A spin-4 Bose gas with collision energies 7, 3, 3, 0, 2: bounds for all particle numbers

N bosons of spin f = 4 share one spatial mode, so each has 9 states. With n_F the number of pairs of total spin F = 0, 2, 4, 6, 8,
H = 7 n₀ + 3 n₂ + 3 n₄ + 2 n₈.
Bound the ground-state energy E_N for every N, and the energy per pair e = lim 2E_N/N².

After allowing for any numerical error, bounds are rounded outwards (lower ones down, upper ones up). Gaps and percentages come from the printed numbers.

The energy per pair is linear in the fractions x_F of pairs with each F, and any condensate bounds it from above. In one Zeeman state the x_F are squared Clebsch–Gordan coefficients, and the energies are about 2 for |4⟩, 1.067 for |3⟩, 1.806 for |2⟩, 1.972 for |1⟩ and 2.458 for |0⟩. The lowest has x = (0, 0, 0, 7/15, 8/15) and the energy 16/15. Among all superpositions of two Zeeman states, the following have the two lowest interior minima. The state √p |4⟩ + √(1 − p) |1⟩ has 2 p² + (282/143) (1 − p)² + (4/5) p(1 − p), which is 3382/2835 ≤ 1.193 at p = 281/567. The state √p |4⟩ + √(1 − p) |2⟩ has 2 p² + (1291/715) (1 − p)² + (28/15) p(1 − p), which is 36743/26000 ≤ 1.414 at p = 9/20. A search over all 9 amplitudes finds nothing below the best of these, so e ≤ 1.067, with x ≈ (0, 0, 0, 0.467, 0.533).

For k = 1, …, 8, the rank-k multipole's square, N + 2 Σ R_k(F) n_F with the 6j symbol R_k(F) = 9{4 4 F; 4 4 k}, isn't negative. So G_k = Σ R_k(F) x_F ≥ −1/(N − 1), which tends to 0. Minimizing over the x_F under such conditions bounds e from below. Start from e ≥ 0 at x₆ = 1, and each time impose the violated one that gains most.
1. G₂ = (1540 x₀ + 883 x₂ − 230 x₄ − 791 x₆ + 784 x₈)/1540 is −0.514 there. Imposing G₂ ≥ 0 gives e ≥ 1.004, at x₆ = 112/225 and x₈ = 113/225. In its place, G₃ (which was −0.15) would give 0.737.
All 8 now hold. As Σ x_F = 1,
7 x₀ + 3 x₂ + 3 x₄ + 2 x₈ = 226/225 + (88/45) G₂ + (101/25) x₀ + (153/175) x₂ + (1201/525) x₄,
so for every N, (226/225) N(N − 1) − (88/45) N ≤ 2E_N ≤ (16/15) N(N − 1).

Unrounded, the best condensate has G₁ ≈ 0.45, G₂ ≈ 0.032, G₃ ≈ 0.064, G₄ ≈ 0.22, G₅ ≈ 0.21, G₆ ≈ 0.10, G₇ ≈ 0.025, G₈ ≈ 0.0026. With its energy rounded up to 1.067, the excess of 0.063 over 1.004 comes from the certificate's terms (multiplier times value in the unrounded state), led by (88/45)·0.0318 for G₂ (99%). The other 1% is rounding.

Any q of the bosons have at least the q-particle ground energy, so that energy per pair also bounds e. It can be taken for the plain H, or after subtracting the best multiples of the G_k.
q | levels | e ≥, plain | e ≥, with G_k | gap | time
2 | 5 | 0.000 | 1.004 | 8.1% | <1 ms
3 | 13 | 0.533 | 1.004 | 8.1% | 20 ms
4 | 33 | 0.711 | 1.004 | 8.1% | 40 ms
6 | 151 | 0.853 | 1.004 | 8.1% | 60 ms
8 | 526 | 0.914 | 1.004 | 8.1% | 0.3 s
Gaps are shares of 83/45 − 1.067, the gain over the mean pair energy. So 1.004 ≤ e ≤ 1.067. With the energy capped at that upper bound, the linear program proves that the optimal condensate has x₀ ≤ 0.016 and a spin per boson, √(20 G₁), of 2.47 to 3.01.

At finite N, the bounds on E_N are:
N | ≥ (same certificate) | ≥ (linear program at this N) | ≤ (diagonalization) | ≤ (condensate)
6 | 9.2 | 9.2 | 12.9 | 16.0
8 | 20.3 | 20.3 | 25.7 | 29.9
9 | 27.3 | 27.3 | 33.7 | 38.4
12 | 54.5 | 54.5 | 64.1 | 70.4
16 | 104.8 | 104.8 | 119.5 | 128.0